Temple and Schur bounds for Fe₅ as an edge-capped cubane

Sites 1, 2, 3, 5 are Fe²⁺ (s = 2); site 4 is Fe³⁺ (s = 5/2). H = Σ J Sᵢ·Sⱼ over 8 bonds (model values, cm⁻¹):
J = 10 on 1–4, 2–4, 3–4
J = 2 on 1–2, 1–3, 2–3
J = −2 on 1–5, 2–5
Bound E(S), the lowest energy of total spin S, and find the ground state's spin.

Bounds are rounded outwards (lower ones down, upper ones up), and the squared elements w and the terms of Schur's sum are rounded up. Errors and differences come from the printed numbers.

With S(…) summing spins, H is H₀ = 2 S₁·S₃ + 2 S(1,3)·S₂ + 10 S(1,2,3)·S₄ plus V = −2 S₁·S₅ − 2 S₂·S₅. If S(1,3), S(1,2,3) and S(1,2,3,4) have spins a, b and c, H₀ has Kambe's levels ε = −4 b(b+1) + 5 c(c+1) − 61.75. Piece by piece,
  −2 S₁·S₅ ≥ −2×2×2 = −8
  −2 S₂·S₅ ≥ −2×2×2 = −8
So V ≥ −8 − 8 = −16.

By Weyl, a sector's nth level is at least its nth ε − 16; ρ is this bound for n = 2. Its first Kambe state has ⟨H⟩ = η ≥ E, where each bond of V adds J × projection factors × the dot product of the groups it joins. V's squared elements w to other states follow from 6j symbols, and only nonzero ones are listed. Temple gives E ≥ η − Σw/(ρ − η) if η < ρ. The Schur complement gives E ≥ L if L < ρ and Σ w/(ε − 16 − L) ≤ η − L.

S = 11/2, 52 multiplets: (a, b, c) = (4, 6, 7/2) at ε = −151, (4, 6, 9/2) at −106, (3, 5, 7/2) at −103, (4, 5, 7/2) at −103, …
  η = −151 − 2×(14/27)×7 − 2×(14/27)×7 = −4469/27, between −165.5186 and −165.5185, and ρ = −122.
  To (4, 6, 9/2) at −106: w = (−2 − 2)²×728/729 < 15.98
  To (3, 5, 7/2) at −103: w = 2²×910/2673 < 1.362
  To (4, 5, 7/2) at −103: w = (−2 + 2×2)²×910/8019 < 0.454
  To (3, 5, 9/2) at −58: w = 2²×26/2673 < 0.03891
  To (4, 5, 9/2) at −58: w = (−2 + 2×2)²×26/8019 < 0.01297
  Temple: E ≥ −165.5186 − 17.84788/43.5185 ≥ −165.929.
  Schur: L = −165.922 works, as 15.98/43.922 + 1.362/46.922 + 0.454/46.922 + 0.03891/91.922 + 0.01297/91.922 ≤ 0.3639 + 0.0291 + 0.0097 + 0.0005 + 0.0002 = 0.4034 ≤ 0.4034.

S = 9/2, 67 multiplets: (a, b, c) = (4, 6, 7/2) at ε = −151, (3, 5, 5/2) at −138, (4, 5, 5/2) at −138, (4, 6, 9/2) at −106, …
  η = −151 − 2×(14/27)×(3/2) − 2×(14/27)×(3/2) = −1387/9, between −154.11112 and −154.11111, and ρ = −154.
  To (3, 5, 5/2) at −138: w = 2²×39/14 < 11.143
  To (4, 5, 5/2) at −138: w = (−2 + 2×2)²×13/14 < 3.7143
  To (4, 6, 9/2) at −106: w = (−2 − 2)²×98/81 < 19.359
  To (3, 5, 7/2) at −103: w = 2²×65/4158 < 0.062531
  To (4, 5, 7/2) at −103: w = (−2 + 2×2)²×65/12474 < 0.020844
  To (3, 5, 9/2) at −58: w = 2²×7/594 < 0.047139
  To (4, 5, 9/2) at −58: w = (−2 + 2×2)²×7/1782 < 0.015713
  Temple: E ≥ −154.11112 − 34.362527/0.11111 ≥ −463.377, worse than Weyl's −167.
  Schur: L = −158.193 works, as 11.143/4.193 + 3.7143/4.193 + 19.359/36.193 + 0.062531/39.193 + 0.020844/39.193 + 0.047139/84.193 + 0.015713/84.193 ≤ 2.65753 + 0.88584 + 0.53489 + 0.0016 + 0.00054 + 0.00056 + 0.00019 = 4.08115 ≤ 4.08188.

S = 7/2, 76 multiplets: (a, b, c) = (4, 6, 7/2) at ε = −151, (3, 5, 5/2) at −138, (4, 5, 5/2) at −138, (2, 4, 3/2) at −123, …
  η = −151 − 2×(14/27)×(−3) − 2×(14/27)×(−3) = −1303/9, between −144.77778 and −144.77777, and ρ = −154.
  To (3, 5, 5/2) at −138: w = 2²×975/308 < 12.663
  To (4, 5, 5/2) at −138: w = (−2 + 2×2)²×325/308 < 4.2208
  To (4, 6, 9/2) at −106: w = (−2 − 2)²×77/81 < 15.21
  To (3, 5, 7/2) at −103: w = 2²×130/2079 < 0.25013
  To (4, 5, 7/2) at −103: w = (−2 + 2×2)²×130/6237 < 0.083374
  To (3, 5, 9/2) at −58: w = 2²×1/108 < 0.037038
  To (4, 5, 9/2) at −58: w = (−2 + 2×2)²×1/324 < 0.012346
  Temple fails, as η ≥ ρ.
  Schur: L = −155.626 works, as 12.663/1.626 + 4.2208/1.626 + 15.21/33.626 + 0.25013/36.626 + 0.083374/36.626 + 0.037038/81.626 + 0.012346/81.626 ≤ 7.78783 + 2.59582 + 0.45233 + 0.00683 + 0.00228 + 0.00046 + 0.00016 = 10.84571 ≤ 10.84822.

S = 5/2, 75 multiplets: (a, b, c) = (4, 6, 7/2) at ε = −151, (3, 5, 5/2) at −138, (4, 5, 5/2) at −138, (2, 4, 3/2) at −123, …
  η = −151 − 2×(14/27)×(−13/2) − 2×(14/27)×(−13/2) = −3713/27, between −137.5186 and −137.5185, and ρ = −154.
  To (3, 5, 5/2) at −138: w = 2²×351/154 < 9.117
  To (4, 5, 5/2) at −138: w = (−2 + 2×2)²×117/154 < 3.039
  To (4, 6, 9/2) at −106: w = (−2 − 2)²×350/729 < 7.682
  To (3, 5, 7/2) at −103: w = 2²×10985/37422 < 1.175
  To (4, 5, 7/2) at −103: w = (−2 + 2×2)²×10985/112266 < 0.3914
  To (3, 5, 9/2) at −58: w = 2²×25/5346 < 0.01871
  To (4, 5, 9/2) at −58: w = (−2 + 2×2)²×25/16038 < 0.006236
  Temple fails, as η ≥ ρ.
  Schur: L = −154.719 works, as 9.117/0.719 + 3.039/0.719 + 7.682/32.719 + 1.175/35.719 + 0.3914/35.719 + 0.01871/80.719 + 0.006236/80.719 ≤ 12.6802 + 4.2268 + 0.2348 + 0.0329 + 0.011 + 0.0003 + 0.0001 = 17.1861 ≤ 17.2004.

Diagonalization certifies −165.82991 ≤ E(11/2) ≤ −165.82990. Errors from that upper end, relative to η − E ≈ −165.5185 + 165.8299 = 0.3114, with Schur and Ritz keeping the lowest Kambe states exactly:
  Weyl: ≥ −167 (376%)
  Temple: ≥ −165.929 (32%)
  1 state: ≥ −165.922 (30%), ≤ −165.5185 (100%)
  2 states: ≥ −165.8316 (0.55%), ≤ −165.804 (8.3%)
  4 states: ≥ −165.83039 (0.16%), ≤ −165.8276 (0.74%)
  7 states: ≥ −165.83037 (0.15%), ≤ −165.8276 (0.74%)
  9 states: ≥ −165.83010 (0.064%), ≤ −165.82894 (0.31%)
  17 states: ≥ −165.82991 (<0.01%), ≤ −165.82989 (<0.01%)
Second-order perturbation theory, −165.5185 − 15.98/45 − 1.362/48 − 0.454/48 − 0.03891/93 − 0.01297/93 ≈ −165.912, is too low by 26% of η − E.

For other spins Weyl gives E(3/2) ≥ −167 from (4, 6, 7/2), E(1/2) ≥ −154 from (3, 5, 5/2), E(13/2) ≥ −122 from (4, 6, 9/2), and no less for the rest. Schur improves that to E(3/2) ≥ −154.248. So S = 11/2 is lowest, by between −158.193 + 165.8299 = 7.6369 and −154.11111 + 165.82991 = 11.7188 cm⁻¹.